Quantum bond vibrations in a C₃₀H₁₈²⁺ skeleton with seven six-membered rings

In a Su–Schrieffer–Heeger model without Coulomb terms, 28 π electrons in all, each of spin ½, move on 30 carbon atoms, bonded along 1–2–3–4–5–6–7–8–9–10–11–12–13–14–15–16–17–18–1, 4–17, 6–15, 7–12, 9–22–23–24–25–26–21–22, 10–19–20–21, 23–30–29–28–27–24. The one-electron matrix h has −t on each of the 36 bonds, and each t is the coordinate of its own untruncated oscillator, with the potential (t − 1)²/κ and the quantum ω. In units of an unstrained bond's hopping, κ = 0.6 and ω = 0.2. Enclose the ground energy E, counted from the free oscillators' zero-point energy.

Bounds are rounded outwards (lower ones down, upper ones up), and both terms of a bond's energy are rounded so as to lower it. The tables' gaps come from the printed numbers.

At t = 1, det(x + h) = x³⁰ − 36x²⁸ + 576x²⁶ − 5423x²⁴ + 33535x²² − 143986x²⁰ + 442406x¹⁸ − 987726x¹⁶ + 1609750x¹⁴ − 1906166x¹² + 1616821x¹⁰ − 957278x⁸ + 379315x⁶ − 93915x⁴ + 12854x² − 729. The occupied Hückel levels are −2.562, −2.423, −2.193, −1.973, −1.707, −1.523, −1.466, −1.362, −1.246, −1.138, −1.053, −0.876, −0.677, −0.507, which before rounding give −41.411. A Lewis structure that doubles 1–18, 2–3, 4–17, 5–6, 7–8, 9–22, 10–19, 11–12, 13–14, 15–16, 20–21, 23–30, 24–27, 25–26, at t = 1.6, gives E ≤ −14·2.6 = −36.4.

At any geometry the electrons' energy is at least −tr|X| − 2μ, with X = h − μ, and tr|X| ≤ tr(A + XA⁻¹X)/2 for every matrix A > 0. That is quadratic in the t's, so H lies above a set of softened harmonic oscillators. For μ = 0 and a diagonal A, each atom adds −A/2. A bond gains −ct², with c the mean of 1/A on its two atoms, and its ground energy is −c/(1 − κc) + (ω/2)(√(1 − κc) − 1).
A = 2.2, as in McClelland's bound, gives E ≥ −30·1.1 − 36(0.625 + 0.0148) = −56.0328. Better, take A = 2 on the 18 atoms with two bonds and 2.4 on the twelve atoms with three bonds:
nine bonds of type 2–2: c = 1/2, 1 − κc = 7/10, energy −0.7143 − 0.0164
18 bonds of type 2–3: c = 11/24, 1 − κc = 29/40, energy −0.6322 − 0.0149
nine bonds of type 3–3: c = 5/12, 1 − κc = 3/4, energy −0.5556 − 0.0134
So E ≥ −(18·2 + 12·2.4)/2 − 9·0.7307 − 18·0.6471 − 9·0.569 = −55.7451.

From above, relaxing the bonds to t = 1 + κp, with p the bond order, moves the levels to −3.40, −3.23, −2.95, −2.66, −2.31, −2.07, −1.99, −1.86, −1.68, −1.54, −1.40, −1.20, −0.97, −0.76, at an elastic cost of 7.335. From the unrounded levels, that determinant gives E ≤ −48.717, and mixing in states with one phonon and one electron–hole pair gives E ≤ −48.929 (70 ms). The unrounded levels' HOMO–LUMO gap goes from 0.075 to 0.210. The tables give upper minus lower bound relative to the upper bound's gain over Hückel, here 7.518. The choice A = |X|, with μ at the Fermi level, makes the inequality exact at one geometry. At the relaxed one its diagonal is 1.86, 1.83, 1.78, 2.13, 1.71, 2.10, 2.09, 1.73, 2.09, 2.14, 1.68, 2.13, 1.75, 1.74, 2.14, 1.66, 2.16, 1.76, 1.78, 1.81, 2.11, 2.04, 2.11, 2.14, 1.78, 1.81, 1.79, 1.86, 1.85, 1.80. The first two rows are worked above, and the last bound is a separate certificate with a full matrix A.
A | E ≥ | gap
a number | −56.0328 | 94%
by number of bonds | −55.7451 | 91%
|X| with every t ≈ 1.34 | no bound: the oscillators are unstable | undefined
|X| at the relaxed geometry | no bound: the oscillators are unstable | undefined
optimized (40 ms) | −49.924 | 13%

The optimized A leaves frequencies of 0.58 to 0.85 times ω. Against the determinant it loses 1.207, 19% of that in the potential's minimum and 81% in zero-point energy, while the phonon admixture gains 0.212. Uncertified:
bonds | Hückel p | relaxed t | mean t in the lower bound
1–2 | 0.64 | 1.37 | 1.36
1–18, 29–30 | 0.68 | 1.42 | 1.41
2–3 | 0.65 | 1.40 | 1.41
3–4 | 0.60 | 1.36 | 1.33
4–5 | 0.52 | 1.29 | 1.33
4–17 | 0.49 | 1.30 | 1.29
5–6 | 0.66 | 1.42 | 1.37
6–7 | 0.44 | 1.24 | 1.27
6–15 | 0.49 | 1.28 | 1.29
7–8 | 0.67 | 1.42 | 1.36
7–12 | 0.48 | 1.28 | 1.29
8–9 | 0.55 | 1.31 | 1.35
9–10 | 0.49 | 1.29 | 1.29
9–22 | 0.54 | 1.33 | 1.29
10–11 | 0.63 | 1.40 | 1.35
10–19 | 0.49 | 1.27 | 1.30
11–12 | 0.50 | 1.29 | 1.34
12–13 | 0.61 | 1.38 | 1.31
13–14 | 0.59 | 1.33 | 1.42
14–15 | 0.60 | 1.37 | 1.31
15–16 | 0.51 | 1.30 | 1.34
16–17 | 0.59 | 1.36 | 1.34
17–18 | 0.54 | 1.31 | 1.32
19–20 | 0.76 | 1.47 | 1.43
20–21 | 0.53 | 1.30 | 1.31
21–22 | 0.52 | 1.32 | 1.31
21–26 | 0.55 | 1.32 | 1.31
22–23 | 0.47 | 1.27 | 1.29
23–24 | 0.53 | 1.33 | 1.31
23–30 | 0.59 | 1.35 | 1.34
24–25 | 0.51 | 1.29 | 1.30
24–27 | 0.57 | 1.34 | 1.34
25–26 | 0.73 | 1.45 | 1.44
27–28 | 0.69 | 1.42 | 1.41
28–29 | 0.63 | 1.37 | 1.36

one change | range of relaxed t | E ≥, relaxed A | E ≥, optimized A | E ≤ | gap
ω = 0.03 | as above | unstable | −48.973 | −48.754 | 3.0%
ω = 0.3 | as above | unstable | −50.391 | −49.014 | 18%
ω = 0.5 | as above | unstable | −51.243 | −49.162 | 27%
ω = 1 | as above | unstable | −53.141 | −49.447 | 46%
κ = 0.1 | 1.04 to 1.08 | −43.050 | −42.924 | −42.672 | 20%
κ = 0.2 | 1.08 to 1.15 | −44.649 | −44.361 | −43.928 | 17%
κ = 0.3 | 1.13 to 1.23 | −46.250 | −45.771 | −45.181 | 16%
κ = 1.2 | 1.43 to 1.98 | unstable | −58.073 | −56.412 | 11%
κ = 1.5 | 1.51 to 2.24 | unstable | −62.122 | −60.162 | 10%